An off-centre donor in a parabolic well and a perpendicular magnetic field

The confinement has ω_z = 1, and B = 0.2 lies along z. In effective atomic units and without spin, H = ½(p + A)² + ½(z − 0.5)² − 1/r, with A = (−0.1y, 0.1x, 0). Enclose E, the lowest level with L_z = m = 0, in the 3D continuum.

Bounds, including intermediate ones, are rounded outwards (lower ones down, upper ones up). Gaps and percentages come from the printed numbers.

In this sector H = H₀ − 1/r with H₀ = ½p² + 0.005ρ² + ½z² − ½z + 0.125, where ρ² = x² + y². Its transverse frequency is 0.1. Its spectrum in the sector starts at E₀ = 0.1 + 0.5·1 = 0.6.

Dropping the harmonic terms leaves the Coulomb level n = 1, so E ≥ −1/2. By the diamagnetic inequality, 0.415(p + A)² − 1/r ≥ −0.5/0.83. The rest of H is at least 0.2231, so E ≥ −0.3794. Giving 0.41p² to the attraction puts its level n = 1 at −0.5/0.82. Then H₀ − 0.41p² starts at 0.6·√0.18 ≥ 0.2545. Together, E ≥ −0.3553. From above, the trial function e^(−λr) with nℓ = 1s has ⟨H⟩ = 0.5λ² − λ + 0.125 + 0.51/λ², and λ = 1.4 gives E ≤ −0.0347.

To prove E ≥ ε, show that H − ε has no negative eigenvalue. For a share t of the kinetic energy, write H − ε = [t(p² + λ²)/2 − 1/r] + W. The bracket is diagonal in the Sturmians, which are Coulomb functions with the common exponent λ and ⟨1/r⟩ = 1. Its entries are tλn − 1, with n = radial nodes + ℓ + 1, so only the first few are negative. If W ≥ 0, then W ≥ WP(PWP)⁻¹PW for any projector P (Aronszajn), and with P on a few Sturmians that leaves a finite matrix. For one function φ, with w = ⟨s, Wφ⟩ on each Sturmian s, the determinant changes sign, so that one negative eigenvalue is lifted, if ⟨φ, Wφ⟩ + Σw²/(tλn − 1) < 0. Sturmians left out of a table have w = 0.

Take t = 0.425, λ = 1.8 and ε = −0.235. Then H₀ − 0.2125p² starts at 0.6·√0.575 ≥ 0.45497. That is at least ε + tλ²/2 = 0.4535, so W ≥ 0. For the single Sturmian φ with nℓ = 1s,
  Wφ = [1.035/r − 1.26 + 0.005ρ² + ½z² − ½z]φ.
The table has each operator's element between s and φ at λ = 1. By scaling, w is their sum with the weights −1.26/1.8 = −0.7, 0.005/1.8³ ≈ 8.5734e-4, 0.5/1.8³ ≈ 0.085734 and −0.5/1.8² ≈ −0.15432, plus 1.035 for s = φ.
s (nℓ) | overlap | ρ² | z² | z | w | tλn − 1 | w²/(tλn − 1)
1s | 1 | 2 | 1 | 0 | 0.42245 | −0.235 | −0.75942
2s | −√2/2 | −3√2 | −3√2/2 | 0 | 0.30947 | 0.53 | 0.18070
2p | 0 | 0 | 0 | √2 | −0.21824 | 0.53 | 0.089865
3s | 0 | 2√3 | √3 | 0 | 0.15147 | 1.295 | 0.017717
3p | 0 | 0 | 0 | −√2/2 | 0.10912 | 1.295 | 0.0091947
3d | 0 | −√6 | √6 | 0 | 0.20790 | 1.295 | 0.033376
4s | 0 | −1 | −1/2 | 0 | −0.043724 | 2.06 | 9.28e-4
4d | 0 | 1 | −1 | 0 | −0.084877 | 2.06 | 0.00350
The last column and ⟨φ, Wφ⟩ = 0.42245 add up to −0.0017 < 0. That lifts the bracket's only negative entry, so E ≥ −0.235.

A mixture φ = Σ c·s does better, at t = 0.4, λ = 1.8 and ε = −0.204. Then H₀ − 0.2p² starts at 0.6·√0.6 ≥ 0.46475. That covers ε + tλ²/2 = 0.444. With ⟨X⟩ for ⟨s, Xφ⟩ at λ = 1.8,
  w = ⟨s, Wφ⟩ = 1.08·n·c − 1.291⟨1⟩ + 0.005⟨ρ²⟩ + 0.5⟨z²⟩ − 0.5⟨z⟩.
s (nℓ) | c | ⟨1⟩ | ⟨ρ²⟩ | ⟨z²⟩ | ⟨z⟩ | w | tλn − 1 | w²/(tλn − 1)
1s | 15 | 9.512 | 7.746 | 3.243 | 0.8730 | 5.144 | −0.28 | −94.50
2s | −3 | −9.226 | −19.60 | −7.572 | −1.852 | 2.473 | 0.44 | 13.90
2p | 2 | 2.222 | 2.058 | 3.086 | 8.256 | −1.123 | 0.44 | 2.866
3s | 0 | 2.0412 | 21.415 | 7.0700 | 1.5120 | 0.2509 | 1.16 | 0.054
3p | 0 | −1.111 | −3.086 | −4.630 | −5.374 | 1.791 | 1.16 | 2.765
3d | −1 | −1.6667 | −14.184 | 6.9827 | 2.1383 | 1.263 | 1.16 | 1.375
4s | 0 | 0 | −11.22 | −2.460 | −0.4365 | −1.068 | 1.88 | 0.61
4p | 0 | 0 | 1.952 | 2.928 | 0.4497 | 1.249 | 1.88 | 0.8298
4d | 0 | 0.6804 | 11.14 | −2.317 | −0.8730 | −1.545 | 1.88 | 1.270
4f | 0 | 0 | −2.603 | 2.603 | −2.029 | 2.303 | 1.88 | 2.821
5s | 0 | 0 | 2.5659 | −0.12582 | 0 | −0.05008 | 2.6 | 9.6e-4
5p | 0 | 0 | −0.4601 | −0.6901 | 0.2391 | −0.4669 | 2.6 | 0.084
5d | 0 | 0 | −3.6060 | −1.1086 | 0 | −0.5723 | 2.6 | 0.13
5f | 0 | 0 | 0.9202 | −0.9202 | 0.7172 | −0.8141 | 2.6 | 0.25
5g | 0 | 0 | 3.012 | −3.012 | 0 | −1.491 | 2.6 | 0.8550
6s | 0 | 0 | −0.17147 | 0.17147 | 0 | 0.08488 | 3.32 | 0.0022
6d | 0 | 0 | 0.4583 | 0.5041 | 0 | 0.2543 | 3.32 | 0.019
6g | 0 | 0 | −0.9525 | 0.9525 | 0 | 0.4715 | 3.32 | 0.067
Here Σ cw = 66.23 and the last column sums to −66.60. Their total is negative, so E ≥ −0.204.

Now P takes all Sturmians with n ≤ N. The upper bound is Rayleigh–Ritz's in the same shells, with its own λ, and both are checked in interval arithmetic.
N | functions | λ | t | lower | upper | gap/binding | seconds, given λ
1 | 1 | 1.7 | 0.46 | −0.233 | −0.03 | 0.26 | 0.01
2 | 3 | 1.3 | 0.654 | −0.201 | −0.130 | 0.091 | 0.01
3 | 6 | 1.7 | 0.44 | −0.194 | −0.163 | 0.040 | 0.01
5 | 15 | 1.7 | 0.438 | −0.1843 | −0.1804 | 0.0050 | 0.02
7 | 28 | 2 | 0.335 | −0.18303 | −0.18250 | 6.8e-4 | 0.02
10 | 55 | 2.5 | 0.2272 | −0.1828086 | −0.1827920 | 2.1e-5 | 0.03
14 | 105 | 3 | 0.1626 | −0.18280010 | −0.18279953 | 7.3e-7 | 0.05
The binding energy obeys 0.78279953 ≤ E₀ − E ≤ 0.78280010, and relative gaps use its lower end. The earlier lower bounds fall short of the best upper one by 41% (free atom), 25% (diamagnetic inequality), 22% (shared kinetic energy), 6.7% (one-function projection) and 2.7% (mixture).

Perturbation theory from −1/2 adds 0.635 at first order, and −0.9320 (ℓ = 0), −0.5625 (ℓ = 1) and −0.8168 (ℓ = 2) at second order. Its total, −2.18, is below the best lower bound by 255% of the binding energy.

Keeping only the lowest angular momenta, at N = 10 and the same λ, with t searched afresh:
max ℓ | its weight in ψ at N = 14 (uncertified) | lower | upper
0 | 0.9288 | −0.251 | −0.06
1 | 0.0463 | −0.201 | −0.146
2 | 0.0197 | −0.1884 | −0.170
3 | 0.0038 | −0.1839 | −0.1798
4 | 8.1e-4 | −0.18349 | −0.1812

The best Ritz function's moments (uncertified), with the first trial's in brackets, are ⟨1/r⟩ ≈ 1.16 (1.40), ⟨ρ²⟩ ≈ 1.53 (1.02), ⟨z²⟩ ≈ 0.471 (0.510) and ⟨z⟩ ≈ 0.284 (0).

Varying the offset, which leaves E₀ the same:
offset | binding at least | at most
0.05 | 0.83812 | 0.83813
0.3 | 0.81813 | 0.81815
0.5 | 0.78279 | 0.78281
0.65 | 0.74649 | 0.74650

The sector's lowest level of H + gz is concave in g, and its slope is the mean ⟨z⟩. So the chords between lower bounds at ±g and E ≤ −0.18279953 enclose that mean.
g | lower at g | lower at −g | mean ≥ | ≤
0.1 | −0.15748508 | −0.21443215 | 0.253 | 0.317
0.01 | −0.17999082 | −0.18567306 | 0.2808 | 0.2874
0.002 | −0.18223319 | −0.18337007 | 0.2831 | 0.2853